Quantum Max Cut on a graph with 10 vertices and 15 edges

On 10 qubits, hᵢⱼ = (1 − SWAPᵢⱼ)/2 projects on a singlet. Bound the top eigenvalue λ of Σ hᵢⱼ over the 15 edges 1–2, 2–3, 2–6, 2–7, 2–10, 3–4, 3–7, 3–10, 4–5, 5–6, 6–7, 6–10, 7–8, 8–9, 9–10.

Bounds are rounded outwards (lower ones down, upper ones up). Percentages come from the printed bounds, and the share of λ that the matching achieves is rounded down.

Any state's score bounds λ from below. A maximum cut, {1,4,6,7,9,10} | {2,3,5,8}, misses 2–3, 6–7, 6–10, 9–10, and scores 11/2 as a product state. Singlets on the matching 1–2, 3–7, 4–5, 6–10, 8–9 leave 1/4 on the other edges, and score 5 + 10/4 = 7.5.

From above, a star of d edges has Σh ≤ (d+1)/2, so the positive parts of 2⟨h⟩ − 1 form a fractional matching. Its dual, yᵢ + yⱼ ≥ 1 with y = 1 on {2} and 1/2 on {3…10} (0 elsewhere), gives λ ≤ (15 + 5)/2 = 10.

Squares of Hermitian operators are nonnegative, and expand by h² = h and {hᵢⱼ, hᵢₖ} = (hᵢⱼ + hᵢₖ − hⱼₖ)/2. Images are under the 8 symmetries generated by (7 10)(8 9), (3 6)(4 5) and (3 7)(4 8)(5 9)(6 10).
  (8 − 5h₁,₂ − 2(h₂,₃ + h₂,₆ + h₂,₇ + h₂,₁₀))² = 64 − 35h₁,₂ − 17(h₂,₃ + h₂,₆ + h₂,₇ + h₂,₁₀) − 5(h₁,₃ + h₁,₆ + h₁,₇ + h₁,₁₀) − 2(h₃,₆ + h₃,₇ + h₃,₁₀ + h₆,₇ + h₆,₁₀ + h₇,₁₀), weight 2
  (9 − 3h₂,₃ − 4(h₃,₄ + h₃,₇ + h₃,₁₀))² = 81 − 27h₂,₃ − 34(h₃,₄ + h₃,₇ + h₃,₁₀) − 6(h₂,₄ + h₂,₇ + h₂,₁₀) − 8(h₄,₇ + h₄,₁₀ + h₇,₁₀), weight 1, 4 images
  (3 − 2(h₃,₄ + h₄,₅))² = 9 − 6(h₃,₄ + h₄,₅) − 2h₃,₅, weight 6, 4 images
The weighted sum is ≥ 0, with constant 2×64 + 4×81 + 4×6×9 = 668. Dropping non-edges, each coefficient of −h should reach 72:
  1–2: 2×35 = 70, short by 2
  2–3, 2–6, 2–7, 2–10: 2×17 + 27 + 2×6 = 73
  3–4, 5–6, 7–8, 9–10: 34 + 6×6 = 70, short by 2 each
  3–7, 3–10, 6–7, 6–10: 2×2 + 2×34 = 72
  4–5, 8–9: 2×6×6 = 72
Since h ≤ 1, λ ≤ (668 + 10)/72 < 9.4167.

Diagonalization certifies 8.17149 ≤ λ ≤ 8.17150. Measured from the lower end, the stars are 22% off and these squares 15%. At level k of a hierarchy, a semidefinite program finds the best sum of squares of degree-k polynomials in Paulis or swaps:
  Pauli level 1 (12 moments): λ ≤ 10.6177, 30% off
  swap level 1 (119 moments): λ ≤ 8.4339, 3.2% off
  Pauli level 2 (119 moments, 0.1 s): λ ≤ 8.2268, 0.68% off
  swap level 1 plus products of two edges (324 moments, 0.4 s): λ ≤ 8.17150, <0.001% off

Uncertified ⟨h⟩ at swap level 1 (in brackets, the top eigenstate), for one edge of each symmetry class: 0.87 (1.00) on 1–2, 0.35 (0.25) on 2–3, 0.72 (0.33) on 3–4, 0.52 (0.72) on 3–7, 0.61 (0.97) on 4–5.

Total spin 5 scores 0. For each lower total spin S, the top eigenvalue, and its bound from swap level 1 with ⟨hS²⟩ = S(S+1)⟨h⟩ imposed:
  S = 4, irrep [9,1], dimension 10 − 1 = 9: x/2 ≈ 3.096, where x² − 7x + 5 = 0; bound 3.140
  S = 3, irrep [8,2], dimension 45 − 10 = 35: x/2 ≈ 5.297, where x³ − 19x² + 100x − 116 = 0; bound 5.507
  S = 2, irrep [7,3], dimension 120 − 45 = 75: 6.789; bound 7.179
  S = 1, irrep [6,4], dimension 210 − 120 = 90: 7.840; bound 8.189
  S = 0, irrep [5,5], dimension 252 − 210 = 42: x/2 ≈ 8.171, where x⁴ − 43x³ + 668x² − 4460x + 10832 = 0; bound 8.372
Only S = 0 and 1 have bounds reaching λ.

By the printed squares alone, the matching achieves 7.5/9.4167 ≥ 79.6% of λ.